Relaxation rate of a birth–death process with self-repressed production

A count n = 0, 1, 2, … rises by one at rate b(n) = 6/(n + 3) (self-repressed production) and falls by one at rate d(n) = 0.25n + 0.5 min(n, 4) (decay + service). Bound the generator's gap Δ, with no cut-off on n.

Bounds are rounded outwards (lower ones down, upper ones up), and the constant B in Hardy's inequality is rounded up. Percentages come from the printed bounds.

For any observable f, the differences f(n+1) − f(n) decay under a tridiagonal matrix whose row n is −d(n), a(n) = b(n) + d(n+1), −b(n+1). Constants drop out, so its lowest level is Δ. A positive trial vector with successive ratios v(n) gives Chen's Barta-type bound Δ ≥ inf κ(n), κ = a(n) − d(n)/v(n−1) − b(n+1)v(n).
With v = 1, κ = (n² + 7n + 36)/[4(n + 3)(n + 4)] for n ≥ 4, and runs 1.25, 1.05, 0.95, 25/28, 5/14, 1/3, …. Its infimum is the limit n → ∞, so Δ ≥ 1/4.
With v = 9/7, κ = (14n³ + 273n² + 961n + 2316)/[252(n + 3)(n + 4)] for n ≥ 4, and runs 23/28, 0.874, 0.998, 1.15, 17/21, 0.865, 0.923, …. Its least value is at n = 4, so Δ ≥ 17/21.

From π(n+1)/π(n) = b(n)/d(n+1), the equilibrium π runs 0.1192, 0.3180, 0.3180, 0.1696, 0.0565, 0.0149, 0.0032, …, with median 2. Hardy's inequality gives Δ ≥ 1/(4B), where B is the largest product of a tail's probability and the resistance Σ1/(πb) between it and the median. From the unrounded π, the largest on each side are 0.4372 × 2.097 for n ≤ 1 and 0.2449 × 2.621 for n ≥ 3. So Δ ≥ 1/(4 × 0.917) ≥ 0.272.

To force κ ≥ x, take p(n) = b(n+1)v(n) from the pivots p(n) = a(n) − x − b(n)d(n)/p(n−1):
n | b | d | a | p at x = 0.95, rounded down | at 0.96, up
0 | 2 | 0 | 2.75 | 1.8 | 1.79
1 | 1.5 | 0.75 | 3 | 1.425 | 1.412
2 | 1.2 | 1.5 | 3.45 | 1.236 | 1.216
3 | 1 | 2.25 | 4 | 1.229 | 1.19
4 | 6/7 | 3 | 115/28 | 1.064 | 0.9863
5 | 0.75 | 3.25 | 4.25 | – | 0.8187
6 | 2/3 | 3.5 | 53/12 | – | 0.6067
7 | 0.6 | 3.75 | 4.6 | – | −0.06858
As p(4) ≥ (7/5)b(5), continue with v = 7/5. Then κ(5 + j) − 0.95 ≥ (5j³ + 101j² + 464j + 228)/[70(j + 8)(j + 9)] ≥ 0, so Δ ≥ 0.95. The pivot −0.06858 shows that a finite block has a level at or below 0.96, so Δ ≤ 0.96.

The same two tests, with x optimized:
pivots kept | tail v | Δ ≥ | Δ ≤ | width over the best upper bound | seconds
2 | 13/10 | 0.824 | 1.81 | 103% | 0.08
3 | 11/8 | 0.884 | 1.35 | 49% | 0.09
5 | 11/8 | 0.9544 | 1.030 | 7.9% | 0.08
6 | 4/3 | 0.9564 | 0.984 | 2.9% | 0.07
8 | 5/4 | 0.957562 | 0.9595 | 0.20% | 0.08
9 | 11/9 | 0.957582 | 0.95796 | 0.039% | 0.08
11 | 6/5 | 0.957584 | 0.957593 | <0.001% | 0.08

So 0.957584 ≤ Δ ≤ 0.957593, a width of under 0.001% of the upper bound. Hardy reaches 28% of that bound, and v = 9/7 reaches 85%. The test function n has ⟨b⟩/Var n ≈ 1.33/1.35, about 1.03 times that bound (uncertified).